Where the heavier nuclei go in HeH₅⁶⁺ as a piece of the triangular lattice

Sites 1–6 are fixed in the xy plane at (0,1), (1,0), (1,2), (3,2), (5,2) and (7,2), with x in units of 0.35 and y in units of 0.35√3. Arrangement I has He on 1; II has He on 2; III has He on 3; IV has He on 4; V has He on 5; VI has He on 6. The other sites hold protons. An electron in ℝ³ has H = −½Δ − Σ Zᵢ/rᵢ in atomic units, Zᵢ being the 6 charges and rᵢ its distances to them. How do I, II, III, IV, V and VI rank by the ground energy E, and by E + U with the nuclear repulsion U?

Bounds are rounded outwards (lower ones down, upper ones up). Differences and the percentage come from the printed bounds.

First, each one's point group, its repulsion, and the upper bound from an atomic orbital exp(−Zᵢrᵢ) on the best site:
I (Cs): U = 7/0.7 + 3/√1.47 + 3/1.4 + 3/√3.43 + 1/2.1 + 1/√5.88 + 2/√6.37 is in [17.9180, 17.9181]. Site 1 feels the potential 2/0.7 + 1/1.21 + 1/1.85 + 1/2.52 ≈ 4.62, and gives E ≤ −6.17.
II (Cs): U = 6/0.7 + 3/√1.47 + 4/1.4 + 3/√3.43 + 1/2.1 + 2/√5.88 + 1/√6.37 is in [17.2199, 17.2200]. Site 2 feels the potential 1/0.7 + 1/1.21 + 1/1.4 + 1/1.85 + 1/2.42 ≈ 3.92, and gives E ≤ −5.67.
III (Cs): U = 7/0.7 + 3/√1.47 + 4/1.4 + 2/√3.43 + 2/2.1 + 1/√5.88 + 1/√6.37 is in [18.1723, 18.1724]. Site 3 feels the potential 2/0.7 + 1/1.21 + 1/1.4 + 1/2.1 ≈ 4.87, and gives E ≤ −6.42.
IV (Cs): U = 7/0.7 + 3/√1.47 + 5/1.4 + 2/√3.43 + 1/2.1 + 1/√5.88 + 1/√6.37 is in [18.4104, 18.4105]. Site 4 feels the potential 2/0.7 + 1/1.21 + 2/1.4 ≈ 5.11, and gives E ≤ −6.65.
V (Cs): U = 7/0.7 + 2/√1.47 + 4/1.4 + 4/√3.43 + 1/2.1 + 1/√5.88 + 1/√6.37 is in [17.9513, 17.9514]. Site 5 feels the potential 2/0.7 + 1/1.4 + 2/1.85 ≈ 4.65, and gives E ≤ −6.22.
VI (Cs): U = 6/0.7 + 2/√1.47 + 4/1.4 + 2/√3.43 + 2/2.1 + 2/√5.88 + 2/√6.37 is in [16.7276, 16.7277]. Site 6 feels the potential 1/0.7 + 1/1.4 + 1/2.1 + 1/2.42 + 1/2.52 ≈ 3.43, and gives E ≤ −5.20.

By Lieb's monotonicity theorem, E can't fall if none of the 15 distances shrinks. No matching of equal nuclei does that for any two of I, II, III, IV, V and VI.

Write E = −k²/2. Relative to −½Δ + k²/2, each k/rᵢ has the eigenvalue 1/n on the nth shell of Sturmians (hydrogen orbitals with exponent k) about its site. Raising these to 1/(N+1) past shell N can only strengthen the attraction, and dropping them only weaken it, so finite matrices enclose E (Birman–Schwinger). The table has these enclosures, and how many of the 15 pairs they order.
N | I | II | III | IV | V | VI | by E | by E+U | time
2 | [−7.79, −5.07] | [−7.46, −4.76] | [−7.83, −5.17] | [−7.81, −5.16] | [−7.69, −4.84] | [−7.32, −4.31] | 0 | 0 | 90 ms
4 | [−6.87, −6.23] | [−6.50, −5.97] | [−7.01, −6.48] | [−7.06, −6.64] | [−6.75, −6.24] | [−6.14, −5.64] | 5 | 4 | 0.1 s
6 | [−6.74, −6.55] | [−6.39, −6.25] | [−6.91, −6.77] | [−6.986, −6.889] | [−6.65, −6.51] | [−6.02, −5.89] | 13 | 10 | 0.3 s
8 | [−6.703, −6.634] | [−6.365, −6.313] | [−6.887, −6.835] | [−6.969, −6.929] | [−6.620, −6.567] | [−5.997, −5.948] | 15 | 14 | 1.1 s
10 | [−6.693, −6.659] | [−6.357, −6.330] | [−6.879, −6.852] | [−6.963, −6.941] | [−6.612, −6.584] | [−5.989, −5.963] | 15 | 15 | 5.5 s

With the best bounds above, the differences in E are III − IV in [0.062, 0.111], I − III in [0.159, 0.220], V − I in [0.047, 0.109], II − V in [0.227, 0.282] and VI − II in [0.341, 0.394]. So IV < III < I < V < II < VI. The widest enclosure is 3.6% of the least difference between IV and VI, 0.952. Despite a smaller U, I binds the electron better than V. The single orbitals wrongly put V below I. The differences in E + U are II − VI in [0.098, 0.152], I − II in [0.335, 0.397], III − I in [0.034, 0.096], V − III in [0.018, 0.075] and IV − V in [0.080, 0.131]. So VI < II < I < III < V < IV. III beats V although its nuclei repel more.